Gap of an XYZ ferromagnet at its factorizing field on the square–octagon lattice

Spins ½ sit on the square–octagon lattice (each site has 2 square bonds and 1 linking bond). H sums a term h over the bonds: P + (3/2)Q, where P projects on |↑↑⟩ − 2|↓↓⟩ and Q on the singlet. Bound the least nonzero level Δ in the limit of large tori.

All bounds are rounded outwards (lower ones down, upper ones up). The percentage width comes from the printed bounds.

In Pauli matrices, h = 5/8 − (23/40)XX′ − (7/40)YY′ − (1/8)ZZ′ − (3/20)(Z + Z′). The two uniform products of |↑⟩ ± (√2/2)|↓⟩ have zero energy, and overlap by 1/3 per site.

Upper bounds. Call one ground state's spin 0 and the orthogonal spin 1. Then h gives 01 the energy 23/20 and 11 the energy 1/5, with amplitude −7/20 for 01 ↔ 10 and −√2/5 for 01 ↔ 11. Waves of a few flips become orthogonal to both ground states on large tori. One flip spread evenly over all sites costs 3 × 4/5 = 12/5. The normalized uniform waves of one flip, two on square bonds and two on linking bonds have the matrix [[12/5,−2√2/5,−2/5], [−2√2/5,24/5,0], [−2/5,0,24/5]], whose lowest level gives Δ ≤ 2.22. Bloch waves of all configurations within 1, 2, 3 moves of one flip (10, 32, 113 per cell, 0.06 s) give 2.22, 2.18, 2.17, and 87.3% of the best one's weight is on single flips. Allowing up to 5 moves gains nothing in the first 3 digits.

Lower bounds come from H² ≥ γH. In H², products of disjoint bonds are ≥ 0, and adjacent ones obey {h,h′} ≥ −c(h + h′), with c set by the worse parity sector of three spins:
on ↓↑↑, ↑↓↑, ↑↑↓, ↓↓↓: h + h′ = [[19,−15,0,−8], [−15,30,−15,0], [0,−15,19,−8], [−8,0,−8,32]]/20, {h,h′} = [[120,−285,289,−248], [−285,450,−285,240], [289,−285,120,−248], [−248,240,−248,512]]/400, c = 169/380
Also h ≤ h² ≤ (3/2)h. So each bond is left with γ = 1 − 4 × 169/380 ≈ −0.78, which proves nothing.

Knabe's argument squares the star of bonds at each site, which counts each adjacent pair once and each h² twice. The star of 3 has gap ≥ 0.807 (a root of 50x³ − 350x² + 707x − 369). Then each bond is left with γ = 0.807 + 0.807 − 3/2, and Δ ≥ 0.114.
The squares of bonds have gap ≥ 1.212 (a root of 50x³ − 475x² + 1314x − 984). Square each instead, correct the count of h², and pay c for the adjacent pairs left over. Then the weakest bonds, the linking ones, are left with γ = 1 − 4 × 169/380 ≈ −0.78, which proves nothing.

A semidefinite program instead splits H² − γH, sharing out its nearby products and each P and Q among clusters so that every cluster's operator is ≥ 0:
clusters added | shapes so far | unknown weights | Δ ≥ | seconds
three connected sites | 2 | 6 | fails (≈ −0.38) | 0.02
a site with its neighbours and all their mutual bonds | 3 | 12 | 0.495 | 0.04
loops of 4 and 8 sites | 5 | 26 | 1.21 | 0.7
all connected sets of 4 | 8 | 47 | 1.21 | 0.6
all connected sets of 5 | 15 | 133 | 1.30 | 0.9
Without the products of disjoint bonds, the last row would give 0.522.

So 1.30 ≤ Δ ≤ 2.17, a width of 40% of the upper bound.